Local-energy lower bounds in the S sector of (K⁻, μ⁻, t)

Particle 1 is a kaon of mass 4.672, 2 is a muon of mass 1, and 3 is a triton of mass 26.58, idealized as nonrelativistic point charges in continuous space. With ħ, e and the muon's mass set to 1,
H = p₁²/9.344 + p₂²/2 + p₃²/53.16 − 1/r₁ − 1/r₂ + 1/r₁₂,
where r₁ and r₂ are measured from particle 3 and p₃ = −p₁ − p₂.
The S sector has L = 0 and even parity. Its continuum starts at E∞ = −1.98678100…, the 1s energy of (K⁻, t), whose reduced mass is about 3.974. Bound the bottom E₁ of its spectrum from below without knowing any higher level, with gaps relative to |E∞|.

Bounds are rounded outwards (lower ones down, upper ones up). Gaps come from the printed numbers, as does the final percentage, which is rounded up.

Barta's inequality. Take φ = exp(−S), which needn't be normalizable. Writing ψ = φf gives ⟨H⟩ = ∫ |φ|² Σᵢ|∇ᵢf|²/(2mᵢ) + ⟨Hφ/φ⟩, so E₁ is at least the infimum of the local energy Hφ/φ = V + Σᵢ(ΔᵢS − |∇ᵢS|²)/(2mᵢ). The poles of the potential V cancel if S's slope in each distance is exactly that pair's reduced mass times its attraction, here 3.9735620 × 1, (1329/1379) × 1 and −(584/709) × 1. That gives S₀ ≈ 3.97356r₁ + 0.963742r₂ − 0.823695r₁₂ and, with θᵢ the angle at particle i,
Hφ/φ ≈ −2.880 + 0.701 cos θ₁ + 0.794 cos θ₂ − 0.144 cos θ₃.
This is least on a straight line, since a stationary triangle would need all three cosines' coefficients to share a strict sign. With particle 1, 2 or 3 in the middle it is −2.931, −3.117 or −1.241, so E₁ ≥ −3.12. Dropping the repulsion and p₃² gives −2.836, which is better. From above, 111 Hylleraas terms reach only −1.986749, so the bound is E₁ ≤ E∞ ≤ −1.986781.

Cubic corrections. Take S = S₀ + P/(ℓ² + r₁² + r₂²) with ℓ = 0.8, where the cubic P leaves those slopes unchanged wherever two particles meet. Hφ/φ is concave in P, so the best P solves a convex problem. Its terms were dropped one at a time, always the one least missed on a sample of triangles. The table admits them in the reverse order, and gives the best bound so far:
term added | E₁ ≥ | gap/|E∞|
r₁₂² | −3.12 | 0.57
r₂(r₁² − r₁₂²) | −3.12 | 0.57
r₁³ | −2.939 | 0.48
r₂³ | −2.486 | 0.25
r₁(r₂² − r₁₂²) | −2.393 | 0.20
[r₁r₂(r₁ + r₂ − r₁₂) + r₁₂(r₁² + r₂²)/2] | −2.368 | 0.19
r₁₂³ | −2.169 | 0.092
r₁₂(r₁² − r₂²) | −2.1 | 0.057
r₁² | −2.0839 | 0.049
r₂² | −2.0773 | 0.046
With all the terms, ℓ = 0.4 gives −2.119, ℓ = 2 gives −2.103 and ℓ = 4 gives −2.2.

Certificates. Clearing denominators turns Hφ/φ − E into a polynomial of degree 11, and its Bernstein coefficients are checked to be nonnegative on boxes of size and shape that cover all triangles, however large. With P's coefficients rounded, which can cost a little,
P = 0.3r₁₂² − 0.84r₁³ − 0.42r₂³ − 0.42r₂(r₁² − r₁₂²) proves E₁ ≥ −2.495;
P = 0.21r₁₂² − 0.55r₁³ − 0.44r₂³ − 0.17r₁(r₂² − r₁₂²) − 0.31r₂(r₁² − r₁₂²) + 0.075[r₁r₂(r₁ + r₂ − r₁₂) + r₁₂(r₁² + r₂²)/2] proves E₁ ≥ −2.374;
P = 0.202r₁₂² − 1.19r₁³ − 0.905r₂³ − 0.578r₁₂³ − 0.897r₁(r₂² − r₁₂²) − 0.934r₂(r₁² − r₁₂²) − 0.268r₁₂(r₁² − r₂²) + 0.995[r₁r₂(r₁ + r₂ − r₁₂) + r₁₂(r₁² + r₂²)/2] proves E₁ ≥ −2.101. On a few triangles, the local energy of S₀ compares as follows with that for the last P, whose three parts use the unrounded slopes:
r₁, r₂, r₁₂ | Hφ/φ for S₀ | S's three slopes | V | terms linear in S | quadratic term | Hφ/φ
0.3, 0.6, 0.3 | −2.93 | 3.73, 0.455, −0.292 | −1.67 | 3.06 | −2.07 | −0.68
0.3, 0.6, 0.6 | −2.05 | 3.72, 0.650, −0.153 | −3.333 | 3.678 | −1.882 | −1.537
0.3, 0.6, 0.9 | −1.24 | 3.86, 1.00, −0.301 | −3.8889 | 4.2833 | −1.7578 | −1.3634
0.3, 1.5, 1.2 | −2.93 | 3.83, 0.120, 0.281 | −3.17 | 3.50 | −1.72 | −1.39
0.3, 1.5, 1.8 | −1.24 | 3.98, 0.487, −0.0127 | −3.44 | 3.48 | −2.03 | −1.99
0.6, 0.3, 0.3 | −3.12 | 3.09, 0.933, −0.430 | −1.67 | 2.70 | −1.99 | −0.96
0.6, 0.9, 1.2 | −1.67 | 3.42, 0.736, −0.0158 | −1.94 | 1.72 | −1.71 | −1.93
1.5, 0.6, 1.2 | −2.57 | 2.59, 1.21, −0.0672 | −1.50 | 2.31 | −1.67 | −0.86

What holds the cubic bound down at ℓ = 0.8. The dual optimum (uncertified) is a distribution over the triangles where Hφ/φ is least. Each row merges nearby triangles and shows the heaviest:
weight | r₁, r₂, r₁₂
49% | 0.53, 1.55, 1.84
20% | ≈ 0, 1.32, 1.32 (flat)
15% | infinitely large, as 1.00 : 1.00 : ≈ 0 (flat)
7% | infinitely large, as 0.02 : 0.98 : 1.00 (flat)
3% | infinitely large, as 1.00 : 0.60 : 0.40 (flat)
2% | 0.478, ≈ 0, 0.478 (flat)
4% | all others

Higher degrees. Take S = S₀ + P/(ℓ² + r₁² + r₂²)ⁿ, with P of degree 2n + 1 and ℓ from a coarse scan:
n | coefficients | ℓ | E₁ ≥ | gap/|E∞| | seconds
1 | 10 | 0.8 | −2.0773 | 0.046 | 1
2 | 40 | 2 | −1.986953 | 8.7e-5 | 20
At n = 2 the proof falls short of the optimum on sampled triangles by over 15% of the gap, so these functions may allow a better bound.
So −1.986953 ≤ E₁ ≤ −1.986781. That doesn't decide whether the μ⁻ binds, but any binding is under 0.0087% of |E∞|.